Cutting planes from counting electrons and coupling spins: 12 electrons in 9 orbitals of Co(CN)₅²⁻ with its Co–C2, Co–C4, Co–C6, Co–C8 and Co–C10 bonds stretched to 2.55 Å

Co(CN)₅²⁻, square pyramidal at the metal, with its Co–C2, Co–C4, Co–C6, Co–C8 and Co–C10 bonds stretched from 1.87 to 2.55 Å. Bond lengths in Å: C8–N9 1.17. We keep 12 electrons in 9 localized RHF/6-31G orbitals, and freeze the other 82. Filled in the mean field: 1 = dyz(Co), 2 = σ(Co–C4), 3 = σ(Co–C6), 4 = σ(Co–C8), 5 = σ(Co–C10), 6 = π(C8–N9). Empty: 7 = dxy(Co), 8 = dz²(Co), 9 = π*(C8–N9).

H = Σ h_pq E_pq + ½ Σ (pq|rs)(E_pq E_rs − δ_qr E_ps), where E_pq = a_p†a_q + b_p†b_q, and a and b annihilate up and down electrons. Our bounds are for this finite model, defined by these rounded integrals, with h_pq = h_qp, (pq|rs) = (qp|rs) = (rs|pq) and all others zero. Repulsion integrals under 10 were replaced by their mean field. All energies are in millihartree.
h11 = −4348, h22 = −2858, h33 = −2858, h44 = −3267, h55 = −2786, h66 = −2547, h77 = −3882, h88 = −4119, h99 = −2322, h12 = 7, h13 = −7, h14 = 7, h15 = −7, h16 = −2, h23 = −81, h24 = 12, h25 = 14, h26 = 2, h27 = −313, h28 = 60, h34 = 14, h35 = 12, h36 = 2, h37 = −313, h38 = 60, h45 = −81, h47 = 218, h48 = 40, h57 = 340, h58 = 60, h68 = 27, h69 = −314, h79 = 3, h89 = 8
(11|11) = 1017, (11|22) = 292, (11|33) = 292, (11|44) = 292, (11|55) = 292, (11|66) = 165, (11|77) = 773, (11|88) = 883, (11|99) = 179, (22|22) = 561, (22|33) = 152, (22|44) = 202, (22|55) = 202, (22|66) = 144, (22|77) = 295, (22|88) = 282, (22|99) = 153, (33|33) = 561, (33|44) = 202, (33|55) = 202, (33|66) = 144, (33|77) = 295, (33|88) = 282, (33|99) = 153, (44|44) = 561, (44|55) = 152, (44|66) = 362, (44|77) = 295, (44|88) = 282, (44|99) = 420, (55|55) = 561, (55|66) = 108, (55|77) = 295, (55|88) = 282, (55|99) = 114, (66|66) = 510, (66|77) = 174, (66|88) = 163, (66|99) = 515, (77|77) = 699, (77|88) = 706, (77|99) = 190, (88|88) = 860, (88|99) = 176, (99|99) = 550
(17|17) = 31, (18|18) = 25, (27|27) = 41, (37|37) = 41, (46|46) = 26, (47|47) = 41, (49|49) = 49, (57|57) = 41, (69|69) = 156, (78|78) = 32
(11|23) = 31, (11|24) = −16, (11|25) = −16, (11|27) = 119, (11|28) = −35, (11|34) = −16, (11|35) = −16, (11|37) = 119, (11|38) = −35, (11|45) = 31, (11|47) = −119, (11|48) = −35, (11|57) = −119, (11|58) = −35, (11|68) = −13, (11|69) = 31, (22|27) = −61, (22|28) = 10, (22|37) = 32, (22|47) = −18, (22|57) = −18, (22|69) = 20, (33|27) = 32, (33|37) = −61, (33|38) = 10, (33|47) = −18, (33|57) = −18, (33|69) = 20, (44|27) = 18, (44|37) = 18, (44|47) = 61, (44|48) = 10, (44|57) = −32, (44|69) = 112, (55|27) = 18, (55|37) = 18, (55|47) = −32, (55|57) = 61, (55|58) = 10, (55|69) = 14, (66|47) = 47, (66|48) = 10, (66|57) = −14, (66|69) = −47, (77|23) = 26, (77|24) = −15, (77|25) = −15, (77|27) = 98, (77|28) = −26, (77|34) = −15, (77|35) = −15, (77|37) = 98, (77|38) = −26, (77|45) = 26, (77|47) = −98, (77|48) = −26, (77|57) = −98, (77|58) = −26, (77|68) = −10, (77|69) = 34, (88|23) = 28, (88|24) = −14, (88|25) = −14, (88|27) = 105, (88|28) = −33, (88|34) = −14, (88|35) = −14, (88|37) = 105, (88|38) = −33, (88|45) = 28, (88|47) = −105, (88|48) = −33, (88|57) = −105, (88|58) = −33, (88|68) = −13, (88|69) = 30, (99|47) = 59, (99|48) = 12, (99|57) = −16, (99|69) = −16
(27|28) = −10, (27|37) = 18, (27|47) = −21, (27|57) = −21, (37|38) = −10, (37|47) = −21, (37|57) = −21, (46|49) = 34, (47|48) = 10, (47|57) = 18, (47|69) = 20, (49|79) = 12, (57|58) = 10

How far can a lower bound on the energy E of the lowest singlet be raised by linear inequalities that can be derived by hand, with no new matrix conditions? The variational 2-RDM (two-electron reduced density matrix) lower bound, or bootstrap, is a semidefinite program. Its unknowns are the one- and two-body moments (expectation values), and it minimizes ⟨H⟩ under conditions that the true state meets. The moments that it finds, the minimizer, need not be those of any state. They can be taken real, and averaged over spin rotations. We start with the sum rules ⟨N⟩ = 12, ⟨E_pq N⟩ = 12⟨E_pq⟩ and ⟨S²⟩ = 0, and with ⟨O†O⟩ ≥ 0 for every O that removes two electrons (the P condition), adds two (Q) or moves one (G). At each step we try several further conditions, and keep the cheapest that gains at least nine tenths as much as the best.

For orbital 1, say, n1 = E11, m1 = 2 − n1, S1 is its spin, and z1, s1 and d1 project on zero, single and double occupation. A configuration lists the number of electrons in each orbital. The upper bound comes from a truncated configuration-interaction (CI) trial state, here multireference CISD (up to two electrons moved from 222222000, 022222020 or 222220002), at −20856.803. Its main configurations, with their weights rounded down, are 222222000 85.2%, 022222020 4.2%, 222220002 2.7%, 222122100 0.82%, 212222100 0.58%, 221222100 0.57%. We build several such states with the help of full CI, which is affordable here, and pick one with a small error. Full CI also guides the search, by showing how much is left to gain. Numbers are computed in floating point unless they are called proved. Proved bounds are rounded outwards. Unproved energies and gains can be off by 1 in their last digit, as we round them so that they add up. Working uses the printed numbers, an expectation value given without working uses the unrounded moments, and a 0 may be a small number rounded.

Step 1. P, Q and G give −20884.280, which leaves a gap of 27.477. We show a few of the moments, rounded, in units of 10⁻³. We mostly pick ones that differ a lot from the trial state's, or that a test below depends on.
moment | meaning | trial state | minimizer
d9 | π*(C8–N9) doubly occupied | 32 | 46
n8 | electrons in dz²(Co) | 109 | 279
m4n9 | holes in σ(Co–C8) times electrons in π*(C8–N9) | 8 | 89
m6n9 | holes in π(C8–N9) times electrons in π*(C8–N9) | 125 | 189
S4·S9 | spin correlation of σ(Co–C8) and π*(C8–N9) | 0 | 8
S6·S8 | spin correlation of π(C8–N9) and dz²(Co) | 0 | −86
E74 | an electron from σ(Co–C8) to dxy(Co) | −112 | −15
Against the trial state, the minimizer changes the terms of H that move no electrons by +32.06. Among the others, it saves most on moving an electron from σ(Co–C8) to dxy(Co) (−17.40), then a pair from dyz(Co) to dxy(Co) (−7.09), then an electron from π(C8–N9) to π*(C8–N9) (−6.73).
With K = n7 + n8 + n9 electrons excited, ⟨K(K − 1)⟩/⟨K⟩ would be 1 for double excitations alone. It is 1.15 in the trial state and 2.03 in the minimizer, whose excitations come in larger bunches.

To find the numbered tests, we scan thousands of simple inequalities at the minimizer, and pick a few that it breaks, favouring short ones with a large estimated gain. For contrast, we sometimes add one that it meets.

(1) W = S7·S9 − 3 S4·S9 vanishes unless π*(C8–N9) has an unpaired electron. If only orbital 7 has one too, W ≥ −¾, and if only 4 has, W ≥ −¾. If both have, W is −½ in the quartet and ½ ± ½√13 in the doublets. So, rounding down, W ≥ −(11/8) s9.
⟨(11/8) s9 + S7·S9 − 3 S4·S9⟩ = (11/8)(4) + (−7) − 3(8) = −25.5, which is impossible. The trial state gives 1.8.

(2) X = m4 + m6 − n9, or 4 less the electrons in σ(Co–C8), π(C8–N9) and π*(C8–N9), takes integer values, so X² ≥ X.
⟨X⟩ = ⟨m4 + m6 − n9⟩ = 119 + 195 − 96 = 218
⟨X²⟩ = ⟨m4 + m6 + n9 + 2 z4 + 2 z6 + 2 d9 + 2 m4m6 − 2 m4n9 − 2 m6n9⟩ = 119 + 195 + 96 + 2(17) + 2(42) + 2(46) + 2(43) − 2(89) − 2(189) = 150
⟨½X(X − 1)⟩ = ½(150) − ½(218) = −34, which is impossible. The trial state gives 3.6.

(3) An odd number of electrons in σ(Co–C8), π(C8–N9) and π*(C8–N9) leaves a net spin. With Y = m4 + m6 − n9 − 1 and T = S4 − S6 − S9, Y + 2Tz is odd, so its square is at least 1, and averaging over rotations gives 3Y² + 4T² ≥ 3.
⟨Y²⟩ = ⟨1 − m4 − m6 + 3 n9 + 2 z4 + 2 z6 + 2 d9 + 2 m4m6 − 2 m4n9 − 2 m6n9⟩ = 1000 − 119 − 195 + 3(96) + 2(17) + 2(42) + 2(46) + 2(43) − 2(89) − 2(189) = 714
⟨T²⟩ = ⟨¾ s4 + ¾ s6 + ¾ s9 − 2 S4·S6 − 2 S4·S9 + 2 S6·S9⟩ = ¾(85) + ¾(111) + ¾(4) − 2(2) − 2(8) + 2(−1) = 128
⟨3Y² + 4T² − 3⟩ = 3(714) + 4(128) − 3000 = −346, which is impossible. The trial state gives 2.4.

A condition's cost is its number of Lagrange multipliers: one for an equation or inequality, and r(r + 1)/2 for each spin block with r rows, which makes 10044 for P, Q and G. Its gain is the rise in the bound when we add it and solve again.
condition | cost | gain
(1) alone | 1 | 0.551
(2) alone | 1 | 2.585
(3) alone | 1 | 2.932
(1), (2) and (3) | 3 | 4.239
(2) for every choice of orbitals | 84 | 2.675
(3) for every choice of orbitals | 252 | 5.379
We keep (3) for every choice of orbitals, and the gap falls to 22.098.

Step 2. The unit is now 10⁻⁴.
moment | meaning | trial state | minimizer
n8 | electrons in dz²(Co) | 1090 | 2770
m1n8 | holes in dyz(Co) times electrons in dz²(Co) | 2148 | 3084
m6n9 | holes in π(C8–N9) times electrons in π*(C8–N9) | 1255 | 1785
S6·S8 | spin correlation of π(C8–N9) and dz²(Co) | −2 | −831
E74 | an electron from σ(Co–C8) to dxy(Co) | −1123 | −28
⟨K(K − 1)⟩/⟨K⟩ is 2.16, against 1.15 in the trial state.

(4) X = m5 + m6 − n9, or 4 less the electrons in σ(Co–C10), π(C8–N9) and π*(C8–N9), takes integer values, so X² ≥ X.
⟨X⟩ = ⟨m5 + m6 − n9⟩ = 376 + 1853 − 968 = 1261
⟨X²⟩ = ⟨m5 + m6 + n9 + 2 z5 + 2 z6 + 2 d9 + 2 m5m6 − 2 m5n9 − 2 m6n9⟩ = 376 + 1853 + 968 + 2(33) + 2(383) + 2(421) + 2(87) − 2(159) − 2(1785) = 1157
⟨½X(X − 1)⟩ = ½(1157) − ½(1261) = −52, which is impossible. The trial state gives 59. Mixing in 52/111 ≈ 47% of the trial state would repair it, so alone it can close at most that much of the gap.

(5) An odd number of electrons in dyz(Co) leaves a net spin. With Y = m1 − 2 n8 + 1 and T = S1 + 2 S9, Y + 2Tz is odd, so 3Y² + 4T² ≥ 3.
⟨Y²⟩ = ⟨1 + 3 m1 + 2 z1 + 8 d8 − 4 m1n8⟩ = 10000 + 3(1724) + 2(830) + 8(524) − 4(3084) = 8688
⟨T²⟩ = ⟨¾ s1 + 3 s9 + 4 S1·S9⟩ = ¾(65) + 3(127) + 4(−26) ≈ 326
⟨3Y² + 4T² − 3⟩ = 3(8688) + 4(326) − 30000 = −2632, which is impossible. The trial state gives 1127. So alone it can close at most 2632/3759 ≈ 70% of the gap.

condition | cost | gain
(4) alone | 1 | 0.075
(5) alone | 1 | 0.330
(2) alone | 1 | 0.138
(4) and (5) | 2 | 0.342
(4) for every choice of orbitals | 84 | 0.174
(2) for every choice of orbitals | 84 | 0.174
The last addition has cut the gain of (2) from 2.585 to 0.138. We keep (5) alone, and the gap falls to 21.768.

Step 3. The unit is now 10⁻³.
moment | meaning | trial state | minimizer
n8 | electrons in dz²(Co) | 109 | 264
m6n9 | holes in π(C8–N9) times electrons in π*(C8–N9) | 125 | 174
n7n9 | electrons in dxy(Co) times electrons in π*(C8–N9) | 8 | 147
S6·S8 | spin correlation of π(C8–N9) and dz²(Co) | 0 | −72
E74 | an electron from σ(Co–C8) to dxy(Co) | −112 | −15
⟨K(K − 1)⟩/⟨K⟩ is 2.19, against 1.15 in the trial state.

(6) An odd number of electrons in π(C8–N9), dxy(Co) and π*(C8–N9) leaves a net spin. With Y = m6 + n7 − n9 − 1 and T = S6 + S7 + S9, Y + 2Tz is odd, so 3Y² + 4T² ≥ 3.
⟨Y²⟩ = ⟨1 − m6 − n7 + 3 n9 + 2 z6 + 2 d7 + 2 d9 + 2 m6n7 − 2 m6n9 − 2 n7n9⟩ = 1000 − 175 − 238 + 3(96) + 2(39) + 2(71) + 2(41) + 2(111) − 2(174) − 2(147) = 757
⟨T²⟩ = ⟨¾ s6 + ¾ s7 + ¾ s9 + 2 S6·S7 + 2 S6·S9 + 2 S7·S9⟩ = ¾(98) + ¾(97) + ¾(13) + 2(3) + 2(−2) + 2(−5) = 148
⟨3Y² + 4T² − 3⟩ = 3(757) + 4(148) − 3000 = −137, which is impossible. The trial state gives 22.9. So alone it can close at most 137/159.9 ≈ 86% of the gap.

(7) An orbital that is empty or doubly occupied acts as a spin ½ (Anderson's pseudospin), which adding a pair flips. W = ¼[(n8 − 1)(n9 − 1) + (E89² + E98²)] is a product of the pseudospins of dz²(Co) and π*(C8–N9). It is ¼ or −¾ if neither is singly occupied, and otherwise 0. So W ≤ ¼(1 − s8).
⟨¼(1 − s8) − W⟩ = ⟨¼ n9 + ½ d8 − ¼ n8n9 − ½ E98²⟩ = ¼(96) + ½(60) − ¼(163) − ½(0) = 13.25, so it holds. The trial state gives 42.

condition | cost | gain
(6) alone | 1 | 0.274
(7) for every choice of orbitals | 72 | 0.000
(4) for every choice of orbitals | 84 | 0.112
(2) for every choice of orbitals | 84 | 0.112
(6) for every choice of orbitals | 252 | 0.731
We keep (6) for every choice of orbitals, and the gap falls to 21.037.

In one more step we solve with 3 conditions, but the one that we would keep narrows the gap by under 1%. We stop without it.

Erdahl's T1 condition is ⟨O†O + OO†⟩ ≥ 0 for any sum O of products of three annihilators. The three-body terms cancel. T2 is like T1, but for products of a creator followed by two annihilators. T2′ extends T2 by letting each of its two squares add its own single annihilators, on any of the same orbitals, to O.
These three additions cost 505, and close 23% of the gap. Leaving out each addition in turn would lose 2.433, 0.033 and 0.731. For comparison, P, Q and G would leave 9.477 with all of T1 at a cost of 32490, or 5.720 with all of T2′ at a cost of 332028. On top of all of T2′, our inequalities would still gain 0.274, so it doesn't imply them all.

For the conditions that we kept, the Lagrange multipliers write H as a constant plus terms with nonnegative expectation values (a sum-of-squares certificate, too long to print). Rounding them and the trial state, checking in exact arithmetic and rounding the result outwards proves −20877.841 ≤ E ≤ −20856.802.
Evaluating the certificate in the trial state shows where the remaining gap is, rounded so as to add up: 1.941 in P, 5.116 in Q, 13.143 in G, 0.274 in (3) for every choice of orbitals, 0.064 in (5) and 0.499 in (6) for every choice of orbitals. Full CI gives −20858.787, so 1.984 of the gap is the trial state's own error.